A moment bootstrap for the extended Hubbard model on a two-dimensional net with hexagons and four sites per cell at n = 1

Spin-½ electrons move on an infinite two-dimensional lattice with sites A, B, C and D in each cell. Each cell's bonds, with the far end's cell offset in brackets, are of two types:
  α: A–D, C–D, B–A(1,0), B–C(1,1)
  β: B–D, D–B(0,1)
Coordination numbers are 2 for A and C, and 4 for B and D.

  H = Σ_bonds [−t T_ij + V q_i q_j] + Σ_sites (U/2) q_i²,

with T_ij = Σ_σ (c†_iσ c_jσ + h.c.) and q_i = n_i − 1. Here t = 1, V = 3 and U = 4. There is n = 1 electron per site, and e is the ground-state energy per site. Which families of operators raise the lower bound on e most?

Bounds on e are rounded outwards (lower ones down, upper ones up), and a tiny safety margin can shift even round values. Gaps and percentages come from the rounded bounds.

For any operators O_a, the matrix ⟨O_a† O_b⟩ is positive semidefinite. The expectation values (moments) of a ground state averaged over the symmetries of H, particle–hole included, obey this. So the least energy of all symmetric moments that do, and that have the given density, is a lower bound, which a sum of squares certifies. Sites are named by position, so B10 is site B of cell (1,0). The equations of motion
  [c↑(A10), H] = −[c↑(B00) + c↑(D10)] + 4(n↓(A10) − ½) c↑(A10) + 3 [q(B00) + q(D10)] c↑(A10),
  [c↑(B01), H] = −[c↑(D00) + c↑(D01) + c↑(A11) + c↑(C12)] + 4(n↓(B01) − ½) c↑(B01) + 3 [q(D00) + q(D01) + q(A11) + q(C12)] c↑(B01)
suggest which O to try.

Positive density matrices on single bonds, kept throughout, give e ≥ −4.5001. At that optimum the amplitudes g = ⟨c†_i↑ c_j↑⟩ around site B have Σg² = 4 × 0.4616² ≈ 0.852, above Pauli's limit ⟨n↑⟩(1 − ⟨n↑⟩) = 0.500 × 0.500 ≈ 0.250. Operators are taken from windows: those of radius 0 to 2, counted in bonds, around the sites A00 C00 D00 hold 3, 7 and 18 sites. Taking as O every c_i and c†_i in the largest window gives −3.8095. That optimum has Σg² = 2 × 0.227² + 2 × 0.259² ≈ 0.237. The site is empty, spin up, spin down or doubly occupied with probabilities 0.464, 0.036, 0.036 and 0.464, for which Cauchy–Schwarz allows 0.036(√0.464 + √0.464)² ≈ 0.067, so no state has these moments. Adding b_iσ = (2n_i,−σ − 1)c_iσ gives −3.2344. With windows of radius 0, 1 and 2 this bound is −3.9687, −3.2656 and −3.2344.

Upper bounds come from trial states. Uncorrelated sites, filled at random so as to minimize just the on-site terms, have energy 0. A Hartree–Fock state in a doubled cell (densities that differ by up to 1.94 on equivalent sites) gives e ≤ −2.7367. Separate strips holding 8/9 of the bonds, in matrix-product states of bond dimension 50, give e ≤ −2.2545. A gap is the distance from a lower bound to −2.7367, relative to the energy 2.7367 gained over the uncorrelated sites.

Each round now tries every remaining family and keeps the best. One-site operators fill the window of radius 2, and the others that of radius 1, which has 6 bonds. Here a pair i, j is a bond; a triple i, j, k is any three connected sites; l is two bonds from i; S is the spin. Adjoints and all spin components are included. The 3-site ρ is the density matrix of the sites A00 C00 D00, B00 A10 D10, A00 D00 B01, B00 D00 B01 and A00 B00 D00. A ground state also has ⟨[H, O]⟩ = 0, which is tried for number-conserving O of low degree whose equation needs no new moments. Each entry is the rise of the rounded lower bound, in percent of the distance 0.4977 from −3.2344 to the upper bound, and 0 stands for anything under 0.05.
family | new moments at first | round 1 | round 2 | round 3 | round 4 | round 5 | round 6
{n_i, n_i², S_i, c†_i c_j} | 162 | 63.8 | 8.6 | kept | kept | kept | kept
{c_i c_i, c_i c_j} | 50 | 0 | 0 | 5.2 | 0 | 0 | 0
q_i c_j | 87 | 80.9 | kept | kept | kept | kept | kept
S_i c_j | 94 | 16.8 | 4.9 | 5.6 | kept | kept | kept
c†_i c_j c_j | 85 | 6.8 | 4.3 | 3.5 | 0.2 | 0.1 | 0.2
S_i b_j | 94 | 16.8 | 3.0 | 0 | 0 | 0.1 | 0.2
q_i q_j c_k | 344 | 0 | 0.1 | 0 | 0 | 0.9 | kept
c_i c_l | 52 | 0 | 0 | 0 | 0 | 0 | 0
S_i c_l | 194 | 0.8 | 1.4 | 0.1 | 0 | 0.1 | 0.1
S_i S_l | 51 | 0 | 0 | 0 | 0 | 0 | 0
3-site ρ | 154 | 46.7 | 5.4 | 5.3 | 0.4 | kept | kept
⟨[H, O]⟩ = 0 | 0 | no equations | 0.2 | 3.8 | 0.2 | 0.1 | 0
Once {n_i, n_i², S_i, c†_i c_j} is in, the gain from {c_i c_i, c_i c_j} grows from 0% to 5.2%. Once {n_i, n_i², S_i, c†_i c_j} is in, the gain from ⟨[H, O]⟩ = 0 grows from 0.2% to 3.8%. Most of what {n_i, n_i², S_i, c†_i c_j} offered in round 1 is also supplied by q_i c_j. Most of what 3-site ρ offered in round 1 is also supplied by q_i c_j.

In the ladder each row adds to those above it. The last columns are some uncertified means at one optimum. Sums and limits use their unrounded values.
added | moments | largest matrix | seconds for this solve alone | lower bound | gap | q_i² on A and C | T_ij on α | q_i q_j on α | T_ij on β | q_i q_j on β | Σg² | its Cauchy–Schwarz limit
bonds only | 14 | 4 | <0.1 | −4.5001 | 64% | 0.692 | 1.846 | −0.692 | 1.846 | −0.692 | 0.852 | 0.213
c_i | 30 | 18 | <0.1 | −3.8095 | 39% | 0.928 | 1.036 | −0.928 | 0.908 | −0.928 | 0.237 | 0.067
b_i | 69 | 36 | <0.1 | −3.2344 | 18% | 0.825 | 0.913 | −0.825 | 0.518 | −0.825 | 0.138 | 0.145
q_i c_j | 156 | 48 | <0.1 | −2.8316 | 3.5% | 0.957 | 0.499 | −0.917 | 0.271 | −0.886 | 0.040 | 0.067
{n_i, n_i², S_i, c†_i c_j} | 308 | 49 | 0.2 | −2.7889 | 1.9% | 0.952 | 0.436 | −0.922 | 0.260 | −0.900 | 0.032 | 0.056
S_i c_j | 406 | 60 | 0.2 | −2.7611 | 0.89% | 0.956 | 0.399 | −0.929 | 0.236 | −0.907 | 0.027 | 0.050
3-site ρ | 495 | 60 | 0.4 | −2.7593 | 0.83% | 0.960 | 0.396 | −0.930 | 0.238 | −0.908 | 0.027 | 0.049
q_i q_j c_k | 822 | 84 | 0.7 | −2.7546 | 0.65% | 0.962 | 0.394 | −0.930 | 0.241 | −0.907 | 0.027 | 0.049
c†_i c_j c_j | 955 | 96 | 0.8 | −2.7534 | 0.61% | 0.961 | 0.392 | −0.930 | 0.240 | −0.907 | 0.026 | 0.049
all the others at once | 1650 | 126 | 3 | −2.7511 | 0.53% | 0.963 | 0.385 | −0.932 | 0.238 | −0.910 | 0.026 | 0.047
A spin with four neighbours has Σ_j S_i·S_j ≥ −1.5. In the row 'b_i', site B holds a spin with probability 0.176, which allows −0.264, yet the sum is −0.296. The later rows respect this to 0.01 at that site.

From the bound −2.7534 after round 6, leaving out q_i c_j costs 0.0086; c_i costs 0.0081; 3-site ρ costs 0.0065; q_i q_j c_k costs 0.0052; {n_i, n_i², S_i, c†_i c_j} costs 0.0036; S_i c_j costs 0.0018; b_i costs 0.0014; c†_i c_j c_j costs 0.0012.

The gap 0.0144 of the best bound splits among the terms of H by the difference of their uncertified means:
term | coefficient per site | mean in the bound | in the best trial state | part of the gap
q_i² on A and C | 1 | 0.96322 | 0.96832 | 0.00510
q_i² on B and D | 1 | 0.95008 | 0.95563 | 0.00555
T_ij on α bonds | −1 | 0.38503 | 0.35320 | 0.03183
q_i q_j on α bonds | 3 | −0.93196 | −0.93946 | −0.02250
T_ij on β bonds | −0.5 | 0.23763 | 0.22538 | 0.00613
q_i q_j on β bonds | 1.5 | −0.90975 | −0.91760 | −0.01178
These approximate parts add up to 0.01433.

Result: −2.7511 ≤ e ≤ −2.7367, a gap of 0.53%.